Anharmonic zero-point energy of thionyl fluoride

In dimensionless normal coordinates q ∈ ℝ⁶, without rotational and Coriolis terms, model thionyl fluoride (SMILES O=S(F)F) by H = Σωᵢ(pᵢ² + qᵢ²)/2 + V₃ + V₄ + 0.05Σqᵢ⁶, with pᵢ = −i∂ᵢ. In cm⁻¹, ω₁ = 1340 (O–S stretch), ω₂ = 788 (S–F stretch), ω₃ = 717 (S–F stretch), ω₄ = 514 (bend), ω₅ = 384 (bend) and ω₆ = 359 (bend), and

V₃ = −71q₁³ + 17q₁q₃² + 33q₁q₃q₅ + 30q₁q₅² − 26q₂³ − 19q₂²q₄ − 93q₂q₃² + 25q₂q₃q₅ − 12q₂q₄² − 24q₃²q₄ + 19q₃q₄q₅ − 7.9q₄³ − 22q₄q₅² − 16q₄q₆² + 16q₅²q₆ − 13q₆³,
V₄ = 4.6q₁⁴ − 1.3(q₁²q₂² + q₂²q₆²) − 1.9q₁²q₃² − 4.5q₁²q₄² − 8.1q₁²q₅² + 1.1q₂⁴ + 11q₂²q₃² + 0.69q₂²q₄² − 0.32q₂²q₅² + 1.9q₃⁴ + 0.56q₃²q₅² − 2.9q₃²q₆² + 0.11q₄⁴ + 1.4q₄²q₅² + 0.68q₄²q₆² + 0.65q₅⁴ + 0.59q₆⁴.

These are the leading terms, rounded, of a fit to B3LYP/def2-TZVPP gradients, and the sextic wall is added by hand. Bound the lowest eigenvalue E. All claims are about this model, not about experiment.

Bounds, including any figure marked "at least", are rounded outwards (lower ones down, upper ones up), and the threshold for t is rounded up. Widths and percentages come from the printed numbers.

The wall is needed. Without it, the potential along q = t(1, 0, 0, 0, 1, 0) is 862t² − 41t³ − 2.85t⁴, negative beyond t = 11.7, so a wave packet moved out there has arbitrarily low energy.

The harmonic ground state has energy 2051, plus ¾(4.6 + 1.1 + 1.9 + 0.11 + 0.65 + 0.59) + ¼(−2.6 − 1.9 − 4.5 − 8.1 + 11 + 0.69 − 0.32 + 0.56 − 2.9 + 1.4 + 0.68) = 5.215 from V₄ and 0.5625 from the wall. So E ≤ 2056.7775. At second order, V₃'s mean slopes lower this by 83²/2680 + 91.5²/1576 + 52.35²/1028 + 11.5²/718 = 10.73, and its three-quantum states by 2.87 (0.97 from q₂q₃²). The result, 2043.18, is no bound.

For polynomials Wᵢ(q), ‖(∂ᵢ + Wᵢ)ψ‖² ≥ 0 says that pᵢ² ≥ ∂ᵢWᵢ − Wᵢ². So E ≥ L if the potential plus Σωᵢ(∂ᵢWᵢ − Wᵢ²)/2 − L is a sum of squares. A semidefinite program finds W and Gram matrices of sizes 50 and 34, which are then made exact and checked. The slack is the distance from L to the best upper bound, 2043.199, relative to the 13.6 by which the harmonic state lies above that.

terms in Wᵢ | coefficients | L | slack | time
linear | 24 | 1421.1 | 4570% | 1.1 s
linear, and qᵢ², qᵢ³ | 34 | 1875.7 | 1230% | 900 ms
any quadratic (without qᵢ³) | 92 | 1977.0 | 487% | 1.2 s
cubic in qᵢ and one other mode | 132 | 2023.0 | 149% | 1.4 s
any cubic | 268 | 2042.49 | 5.2% | 3.4 s

Ritz's method gives E ≤ 2046.09 with up to 2 quanta (28 states), 2043.212 with up to 4 quanta (210 states) and 2043.199 with up to 6 quanta (924 states). Up to 10 quanta change none of these digits.

The last certificate's largest terms are

W₁ ≈ 0.998q₁ − 0.053q₁² − 0.046 + 0.014q₃q₅
W₂ ≈ 0.997q₂ − 0.077 − 0.037q₃² − 0.033q₂²
W₃ ≈ q₃ − 0.087q₂q₃ − 0.017q₃q₄ + 0.015q₁q₅
W₄ ≈ 0.997q₄ − 0.059 − 0.023q₃² − 0.02q₂²
W₅ ≈ 0.999q₅ − 0.033q₄q₅ + 0.032q₂q₃ + 0.032q₁q₅
W₆ ≈ 0.998q₆ − 0.036q₆² − 0.026q₄q₆ − 0.021

To first order, −93q₂q₃² calls for 2·(−93)/2222 = −0.084 as the coefficient of q₂q₃ in W₃; the optimum has −0.087. The dual program is a relaxation: it minimizes the energy over moments of q that obey just these inequalities. The next table gives the fall in L when one Wᵢ alone is kept linear, and uncertified moments for linear W / cubic W / the best Ritz state.

mode | loss | ⟨q⟩ | ⟨q²⟩ | ⟨q⁴⟩
1 (1340) | 120 | 0.034 / 0.063 / 0.062 | 0.752 / 0.510 / 0.509 | 35.36 / 0.75 / 0.79
2 (788) | 38 | 0.094 / 0.117 / 0.117 | 0.786 / 0.519 / 0.518 | 12.46 / 0.76 / 0.81
3 (717) | 18 | 0 | 0.848 / 0.507 / 0.506 | 29.42 / 0.69 / 0.77
4 (514) | 9.5 | 0.131 / 0.105 / 0.105 | 0.995 / 0.516 / 0.516 | 29.52 / 0.80 / 0.80
5 (384) | 0.82 | 0 | 0.866 / 0.503 / 0.503 | 37.85 / 0.76 / 0.76
6 (359) | 17 | −0.016 / 0.033 / 0.033 | 0.666 / 0.507 / 0.506 | 18.44 / 0.77 / 0.77

Of the first row's slack, the second row (one-mode terms) removes 73%, and the fourth (those and pairs of modes) 97%. For this model of thionyl fluoride, 2042.49 ≤ E ≤ 2043.199, a width of 0.035% of E. The harmonic value 2051 is too high by at least 7.8, and the second-order one is not excluded. With the wall raised from 0.05, the same methods give [2043.41, 2044.41] (width 1.0) at 0.15 and [2046.0, 2048.6] (width 2.6) at 0.5.

Gaps and ratios use the printed bounds unless stated. Intermediate decimals and uncertified values are each rounded from full precision, but the second-order result uses the printed terms. The final lower bound is the row 'any cubic', and needs its whole certificate, not just the terms printed.